Lower bounds from smaller clusters, for charges (−1, −1, −2, +4) of masses (5, 5, 2, 1) in a plane

Four point charges move in a continuous plane, with H = Σ pᵢ²/2mᵢ + Σᵢ<ⱼ qᵢqⱼ/rᵢⱼ and ħ = 1. Particles 1 to 4 have charges −1, −1, −2, +4 and masses 5, 5, 2, 1. E is the bottom of the spectrum, at zero total momentum, with identical particles symmetric in space. Labels such as 14 name groups of particles. Bound E by splitting H.

Bounds are rounded outwards (lower ones down, upper ones up). Gaps, and percentages of them, come from the printed numbers.

If H is split into pieces, E is at least the sum of their ground energies. An attraction −g/r with kinetic energy νk²/2, where the momentum k is conjugate to the separation, has the ground energy −2g²/ν. An isolated pair has ν = 1/mᵢ + 1/mⱼ:
attracting pairs | g | ν | energy alone
14, 24 | 4 | 1.2 | −80/3
34 | 8 | 1.5 | −256/3

Drop the repulsions (12, 13, 23) and divide each particle's kinetic energy equally among its attractions. Rounded down, the pairs get ν₁₄ = ν₂₄ = 8/15; ν₃₄ = 5/6, so E ≥ −2[2 × 16/(8/15) + 64/(5/6)] = −273.60. Better, particle 4 gives 0.27 to 14, 0.28 to 24 and 0.45 to 34. Then ν₁₄ = 0.47; ν₂₄ = 0.48; ν₃₄ = 0.95, and E ≥ −2[16/0.47 + 16/0.48 + 64/0.95] ≥ −269.49.

At zero total momentum p₁ can be eliminated, and any combination Σcₙpₙ with cⱼ − cᵢ = 1 (and c₁ = 0) is conjugate to the separation of i and j. A semidefinite program picks
k₁₄ = 0.518p₂ + 0.644p₃ + p₄, ν₁₄ = 0.745
k₂₄ = −0.518p₂ + 0.126p₃ + 0.482p₄, ν₂₄ = 0.745
k₃₄ = −0.538p₃ + 0.462p₄, ν₃₄ = 1.308
To three decimals, Σνk² is 0.4p₂² + 0.699p₃² + 1.197p₄² + 0.4p₂·p₃ + 0.4p₂·p₄ + 0.4p₃·p₄, and twice the kinetic energy is 0.4p₂² + 0.7p₃² + 1.2p₄² + 0.4p₂·p₃ + 0.4p₂·p₄ + 0.4p₃·p₄. Unrounded, the latter minus the former is positive semidefinite. So E ≥ −2[2 × 16/0.745 + 64/1.308] ≥ −183.77.

A triple can also keep part of a repulsion. Each takes a positive part of the kinetic form, which fixes its three ν (rounded here, with their shares of the isolated values; the rest of each is spent in triples that lack that pair). Its energy is at least inf (hφ)/φ for its Hamiltonian h and any φ > 0 (Barta). Here log φ is a polynomial of 255 terms in compactified distances, and Bernstein expansions verify the infimum. With optimized shares:
124: potential −1.44/r₁₄ − 1.44/r₂₄ + 1/r₁₂, with ν₁₄ = 0.3930 (33%), ν₂₄ = 0.3930 (33%), ν₁₂ = 0.0968 (24%). Its pair 14 alone would have −10.55, and the triple is above −15.370.
134 (and likewise 234): potential −2.56/r₁₄ − 4/r₃₄ + 2/r₁₃, with ν₁₄ = 0.6167 (51%), ν₃₄ = 0.7391 (49%), ν₁₃ = 0.2485 (36%). Its pair 34 alone would have −43.30, and the triple is above −49.394.
So E ≥ −15.370 − 2 × 49.394 ≥ −114.16.

From above, 200 correlated Gaussians give E ≤ −108.71, in ball arithmetic. Relative to that energy:
pieces | E ≥ | gap | seconds
pairs, equal shares | −273.60 | 152% | –
pairs, tuned shares | −269.49 | 148% | –
pairs, mixed momenta | −183.77 | 69% | 0.02
triples | −114.16 | 5.0% | 100
Thus −114.16 ≤ E ≤ −108.71, from the row for triples. Triples close 93% of the gap that pairs leave.

The rest is uncertified. The triples' own trial energies add up to −113.04, so up to about 21% of their gap comes from bounding them, and the rest from the splitting. With the repulsions dropped, the best triples would give about −177. In the Gaussian state the repulsion is 7.79 (12) and 37.4 (13, 23), or 60% of the pairs' gap of 75.06. Each triple's mean in that state exceeds its bound. The last column is the loss, relative to |E|, of the best splitting without that triple and its copies.
triple | mean | excess, over all copies | loss without it
124 | −13.976 | 1.394 | 8.5%
134 (×2) | −47.371 | 4.046 | 47%

The relaxations' optimal ⟨1/r⟩, beside the Gaussian state's:
pairs | coupling | pairs' optimum | triples' optimum | Gaussians
12 | +1 | dropped | 7.1 | 7.79
13, 23 | +2 | dropped | 8.8 | 9.36
14, 24 | −4 | 21.5 | 13 | 12.1
34 | −8 | 24.5 | 20 | 20.7